Weighted clusters for the spin-1/2 ring-exchange model on the kagome lattice with bonds across the hexagons, J = (1, 0.4), K = 0.5

Spins 1/2 sit on the infinite kagome lattice with bonds across the hexagons. Its 2D cell has three sites (A1 to A3), and A2(0,1) is A2 shifted by (0,1) cells. Each cell's nine bonds form two symmetry classes:
class 1, J₁ = 1: A1–A2, A1–A2(0,1), A1–A3, A1–A3(−1,1), A2–A3, A2–A3(−1,0) (making a connected net)
class 2, J₂ = 0.4: A1–A1(1,0), A2–A2(1,−1), A3–A3(0,1) (diameters of the hexagons, making chains)
H = Σ J Sᵢ·Sⱼ + K Σ R counts each bond once, with K = 0.5 and ħ = 1. Each cell has a term R on the rings A1–A1(1,0)–A2(1,0)–A3, A1–A1(1,0)–A3(0,1)–A2(0,1), A1–A2–A2(−1,1)–A3(−1,1), A1–A2–A3(−1,0)–A3(−1,1), A1–A2(0,1)–A2(1,0)–A3 and A1–A2(0,1)–A3(0,1)–A3. It is the cyclic permutation of the four spins plus its inverse. Bound the ground-state energy per site, e.

Bounds are rounded outwards (lower ones down, upper ones up), and a tiny safety margin can shift even round values. Unless stated otherwise, gaps and percentages come from the printed numbers.

Let c₁, c₂ be the means of ⟨S·S⟩ over each class and r that of ⟨R⟩ over the rings. Then e = 2c₁ + 0.4 c₂ + r. One bond has S·S = −3/4, 1/4 at total spin 0, 1, with levels −0.75, 0.25 in class 1; −0.3, 0.1 in class 2. R lies between −2 and 2. Term by term, e ≥ −2 × 0.75 − 0.3 − 2 × 1 = −3.8000.

Any state bounds e from above. These repeat a unit along the given cell vectors, perhaps with commuting or disjoint gates on top, so that interval arithmetic can evaluate them on the infinite lattice.
optimized unit | repeated by | e ≤
three unentangled spins | (1,0) (0,1) | −0.4 + 10⁻⁶
one 15-site cluster | (2,−3) (1,1) | −0.7836
two 12-site clusters joined by three 4-site and four 3-site gates | (2,0) (2,−4) | −0.8494

For Anderson's cluster bound, spread one cell's total couplings, 6 for c₁, 1.2 for c₂ and 3 for r, over the matching terms in a cluster, to make an operator W. Averaged over its symmetry copies, ⟨W⟩ = 3e in the ground state, so e ≥ λ/3 for its lowest eigenvalue λ. The weights can be tuned, and other terms added with weights that cancel over equivalent places, since neither changes that average. These are six of 47 clusters tried with tuned weights, each the best trade-off of bound and simplicity in its size range, except IV, picked as a weaker contrast:
I, a square with two of its twelve neighbours: A1, A3, A3(0,1), A1(1,0), A2(1,0), A2(0,1)
II, a square with four of its twelve neighbours: A1, A3, A3(0,1), A1(1,0), A2(1,0), A2(0,1), A2, A2(1,1)
III, A1 with its six neighbours and four further sites: A1, A1(1,0), A1(−1,0), A2, A3, A2(0,1), A3(−1,1), A2(1,0), A3(−1,0), A3(0,1), A2(−1,1)
IV, a square with eight of its twelve neighbours: A1, A3, A3(0,1), A1(1,0), A2(1,0), A2(0,1), A2, A2(1,1), A1(0,1), A3(1,0), A1(1,−1), A3(−1,1)
V, a class-1 triangle with ten of its twelve neighbours: A1, A2, A3, A2(1,0), A2(0,1), A1(1,−1), A3(−1,1), A1(0,−1), A3(−1,0), A2(1,−1), A2(−1,1), A1(−1,0), A3(0,−1)
VI, A1 with its six neighbours and eight further sites: A1, A1(1,0), A1(−1,0), A2, A3, A2(0,1), A3(−1,1), A2(1,0), A3(−1,0), A3(0,1), A2(−1,1), A2(−1,0), A3(1,0), A2(1,1), A3(−2,1)

The table has certified lower bounds on e, with the number of free weights in brackets. The gap is from a row's best bound to the best trial state's energy, relative to 1.0994, that state's depth below the infinite-temperature energy 0.25.
cluster | sites | bonds by class | equal weights | tuned weights | added pair terms | added four-site terms | gap | seconds
I | 6 | 6+3 | −1.4001 | none free | none free | none free | 50% | <0.1
II | 8 | 10+3 | −1.2942 | −1.1885 (4) | −1.1885 (5) | −1.1705 (14) | 29% | 0.3
III | 11 | 14+6 | −1.2219 | −1.1139 (6) | −1.1020 (11) | −1.0743 (58) | 20% | 2
IV | 12 | 18+3 | −1.1455 | −1.1452 (1) | −1.1451 (2) | −1.1220 (5) | 25% | 0.7
V | 13 | 18+7 | −1.1784 | −1.0866 (18) | −1.0725 (39) | not run | 20% | 4
VI | 15 | 22+6 | −1.1796 | −1.0866 (8) | −1.0822 (19) | not run | 21% | 13
On V, tuned weights close 28% of the gap from −1.1784 and added pair terms 4.3%. The 11 sites of III beat the 12 of IV by 0.0477.

Number the sites of VI from 1 to 15. Each row's terms share its weight evenly.
for | terms | equal weight | mean in a ground state of that W | tuned weight
c₁ | 1–4, 1–5, 1–6, 1–7 | 12/11 | −0.120 | 2.75
c₁ | 2–8, 2–10, 3–9, 3–11 | 12/11 | −0.050 | 0.76
c₁ | 2–13, 2–14, 3–12, 3–15 | 12/11 | −0.306 | 0.84
c₁ | 4–5, 6–7 | 6/11 | −0.061 | 0.9
c₁ | 4–9, 5–8, 6–10, 7–11 | 12/11 | −0.540 | 0.05
c₁ | 8–13, 9–12, 10–14, 11–15 | 12/11 | −0.239 | 0.7
c₂ | 1–2, 1–3 | 0.4 | 0.182 | 0.33
c₂ | 4–11, 5–10, 6–8, 7–9 | 0.8 | 0.022 | 0.87
r | 1–2–8–5, 1–2–10–6, 3–1–4–9, 3–1–7–11 | 1 | −0.966 | 1.08
r | 1–4–9–7, 1–4–11–7, 1–6–8–5, 1–6–10–5 | 1 | −0.550 | 1.15
r | 2–8–5–10, 2–8–6–10, 3–11–4–9, 3–11–7–9 | 1 | −0.711 | 0.77
Equal weights let c₁ be −0.540 on 4–9 but −0.050 on the equivalent 2–8. Tuning gives these two terms the weights 0.013 and 0.19, and both means become −0.213 in a mixture of the tuned W's lowest states. For total Sᶻ = 1/2, 3/2, 5/2, 7/2, 9/2, W's lowest levels are −3.2604, −3.2598, −3.2013, −3.0467, −2.6239, and no other sector goes below the least of them. With these rounded weights, interval Cholesky factorization proves W ≥ −3.2605, so e ≥ −1.0869. The table's −1.0866 comes from a separate certificate, with the weights tuned to seven decimals.

That optimum still tells apart operators that the lattice makes equivalent. Added terms equalize the sets (a), (b) and (c) in turn, each the best of up to four tried, using ten of the eleven further free weights.
set | added terms | mean just before its turn | weight
(a) | S·S on 1–8, 1–9, 1–10, 1–11 | −0.017 | 0.64
(a) | S·S on 2–5, 2–6, 3–4, 3–7 | −0.046 | −0.35
(a) | S·S on 4–7, 5–6 | −0.051 | −0.15
(a) | S·S on 8–10, 9–11 | −0.042 | −0.14
(a) | S·S on 12–15, 13–14 | 0.013 | 0
(b) | S·S on 1–12, 1–13, 1–14, 1–15 | −0.040 | 0.18
(b) | S·S on 2–4, 2–7, 3–5, 3–6 | −0.058 | −0.06
(b) | S·S on 4–10, 5–11, 6–9, 7–8 | −0.050 | 0
(b) | S·S on 4–15, 5–14, 6–13, 7–12 | −0.087 | −0.12
(c) | S·S on 4–6, 5–7 | 0.053 | −0.1
(c) | S·S on 4–8, 5–9, 6–11, 7–10 | 0.066 | 0.14
(c) | S·S on 4–12, 5–13, 6–14, 7–15 | 0.063 | 0.04
(c) | S·S on 8–14, 9–15, 10–13, 11–12 | 0.051 | −0.08
The eleven earlier weights are now 3.37, 0.4, 0.69, 0.98, 0, 0.56, 0.46, 0.74, 1.1, 1.13, 0.77. With this rounding, W ≥ −3.2467, so e ≥ −1.0823, a gain of 0.0046. With unrounded weights, the three steps bring 66%, 24% and 10% of the gain. The table's −1.0822 comes from a separate certificate, with all 19 free weights tuned to seven decimals.

The best lower bound is the table's entry for V with added pair terms, whose certificate isn't printed. So −1.0725 ≤ e ≤ −0.8494, which is 0.4494 to 0.6725 below the unentangled state's −0.4. Diagonalizing 18 sites with periods (3,−3) (1,1) gives an uncertified −0.9857.
uncertified mean | optimum of cluster V | best trial state | difference × coefficient in e
c₁ | −0.2096 | −0.1985 | 0.0222
c₂ | 0.0555 | 0.1358 | 0.0321
r | −0.6754 | −0.5068 | 0.1686
The last column adds up to 0.2229, which differs from cluster V's gap of 0.2231 owing to rounding.

Retuning cluster V, without added terms, at other values of K gives these bounds, beside its uncertified means:
K | e ≥ | c₁ | c₂ | r
−0.1 | −0.6151 | −0.20 | −0.21 | 0.61
0.1 | −0.6032 | −0.22 | −0.15 | −0.48
0.3 | −0.8254 | −0.22 | −0.04 | −0.60
0.7 | −1.3682 | −0.20 | 0.10 | −0.71
0.9 | −1.6561 | −0.20 | 0.11 | −0.72
1.3 | −2.2374 | −0.19 | 0.12 | −0.73
Used as a trial state at another K, the original ground state has energy e + (2r)(K − 0.5), which can't be below that row's bound. Since e ≤ −0.8494, K = 1.3 gives r ≥ (−2.2374 + 0.8494)/1.6 ≥ −0.868 and K = 0.1 gives r ≤ (−0.6032 + 0.8494)/(−0.8) ≤ −0.307.